Bottom of the lowest band, from local energies, in an orthorhombic lattice with space group Pmma

A particle in the infinite continuum has H = −∇² + V, where

V = −0.8 C₁ + 1.5 C₂ − 1.5 C₃
C₁ = cos y
C₂ = cos z
C₃ = sin x cos y sin z

The coordinates are the phases bᵢ·r of the cell's reciprocal basis, so ∇² = ∂x² + 1.5∂y² + 2∂z², with energies in units of ħ²b₁²/2m. Reciprocal vectors G = (h, j, l) have integer entries, and |G|² = h² + 1.5j² + 2l². Bound the least energy E₀, which is measured from V's mean.

Bounds are rounded outwards (lower ones down, upper ones up). Percentages come from the printed numbers.

Term by term V ≥ −(0.8×1 + 1.5×1 + 1.5×1) = −3.8, and subdividing the cell proves V ≥ v = −2.93. To improve on E₀ ≥ −2.93, write H = (∇ + ∇S)†·(∇ + ∇S) + ε, with S real and periodic. Here ε = V + ∇²S − |∇S|² is the local energy of exp(−S). The first term is nonnegative and annihilates exp(−S), so min ε ≤ E₀ ≤ max ε (Barta).

Build S from C₁, C₂ and C₃. Each symmetrized wave C below has −∇²C = tC, so its coefficient in ∇Cᵢ·∇Cⱼ is that in CᵢCⱼ times (tᵢ + tⱼ − t)/2.

wave | t | size at most
C₁ | 1.5 | 1
C₂ | 2 | 1
C₃ | 4.5 | 1
C₄ = sin x sin z | 3 | 1
C₅ = cos y cos z | 3.5 | 1
C₆ = cos 2x | 4 | 1
C₇ = cos 2y | 6 | 1
C₈ = cos 2z | 8 | 1
C₉ = sin x cos 2y sin z | 9 | 1
C₁₀ = cos 2x cos 2y | 10 | 1
C₁₁ = sin x cos y sin 2z | 10.5 | 1
C₁₂ = cos 2x cos 2z | 12 | 1
C₁₃ = cos 2y cos 2z | 14 | 1
C₁₄ = cos 2x cos 2y cos 2z | 18 | 1

C₁² = 1/2 + (1/2) C₇, so |∇C₁|² = 3/4 − (3/4) C₇
C₁C₂ = C₅, so ∇C₁·∇C₂ = 0
C₁C₃ = (1/2) C₄ + (1/2) C₉, so ∇C₁·∇C₃ = (3/4) C₄ − (3/4) C₉
C₂² = 1/2 + (1/2) C₈, so |∇C₂|² = 1 − C₈
C₂C₃ = (1/2) C₁₁, so ∇C₂·∇C₃ = −C₁₁
C₃² = 1/8 − (1/8) C₆ + (1/8) C₇ − (1/8) C₈ − (1/8) C₁₀ + (1/8) C₁₂ − (1/8) C₁₃ + (1/8) C₁₄, so |∇C₃|² = 9/16 − (5/16) C₆ + (3/16) C₇ − (1/16) C₈ + (1/16) C₁₀ − (3/16) C₁₂ + (5/16) C₁₃ − (9/16) C₁₄

For S = s₁C₁ + s₂C₂ + s₃C₃, ε has mean −0.75 s₁² − s₂² − 0.5625 s₃², and its terms include C₁ times −0.8 − 1.5 s₁, C₂ times 1.5 − 2 s₂ and C₃ times −1.5 − 4.5 s₃.

The coefficients −8/15, 0.75 and −1/3 would make ∇²S cancel V. Tuned for a term-by-term estimate, S = −0.17 C₁ + 0.33 C₂ − 0.33 C₃ gives
ε = −0.19183125 − 0.545 C₁ + 0.84 C₂ − 0.015 C₃ − 0.08415 C₄ + 0.03403125 C₆ + 0.00125625 C₇ + 0.11570625 C₈ + 0.08415 C₉ − 0.00680625 C₁₀ − 0.2178 C₁₁ + 0.02041875 C₁₂ − 0.03403125 C₁₃ + 0.06125625 C₁₄.
The waves add up to at most 2.0597 in size, so E₀ ≥ −2.252.

Tuned for the true minimum, S = −0.32 C₁ + 0.43 C₂ − 0.27 C₃ gives
ε = −0.30270625 − 0.32 C₁ + 0.64 C₂ − 0.285 C₃ − 0.1296 C₄ + 0.02278125 C₆ + 0.06313125 C₇ + 0.18945625 C₈ + 0.1296 C₉ − 0.00455625 C₁₀ − 0.2322 C₁₁ + 0.01366875 C₁₂ − 0.02278125 C₁₃ + 0.04100625 C₁₄.
At (π/2, 0, π), ε ≈ −1.106, and subdivision proves −1.146 ≤ ε ≤ 1.02 everywhere.

Since min ε is concave in S, it can be maximized numerically, and then proved by subdivision. The listed waves join S in order of their terms' sizes in the last ε above. The shortfall is measured from the upper end of −0.7200 ≤ E₀ ≤ −0.7199, which Ritz's method and a Schur complement give in 635 fully symmetric functions (the ground state is positive, so it has that symmetry).

waves in S | rounded coefficients of C₁, C₂, C₃ | E₀ ≥ | relative shortfall | time
C₁, C₂ and C₃ | −0.31, 0.43, −0.27 | −1.143 | 59% | 81 ms
+ C₈, C₁₁ | −0.38, 0.54, −0.27 | −1.043 | 45% | 0.1 s
+ C₄, C₇, C₉ | −0.48, 0.55, −0.26 | −0.880 | 22% | 0.2 s
+ C₅, C₆, C₁₀, C₁₂, C₁₃, C₁₄ | −0.47, 0.57, −0.28 | −0.808 | 12% | 2.4 s
+ 14 more from the previous row's ε | −0.50, 0.63, −0.30 | −0.748 | 3.9% | 0.9 s

The dual of the first row minimizes the energy over densities subject only to the uncertainty relation ⟨−∇²⟩ ≥ (9/16) ⟨C₁⟩²/⟨3/4 − (3/4) C₇⟩ and those for other mixtures of C₁, C₂ and C₃. These means are uncertified:

mean of | relaxed density | ground state
C₁ | 0.62 | 0.45
C₂ | −0.54 | −0.52
C₃ | 0.24 | 0.08
−∇² | 0.52 | 0.55

Second-order perturbation theory gives −0.8²×(1/2)/1.5 − 1.5²×(1/2)/2 − 1.5²×(1/8)/4.5 ≈ −0.8383, which is provably too low, by about 16% of |E₀|.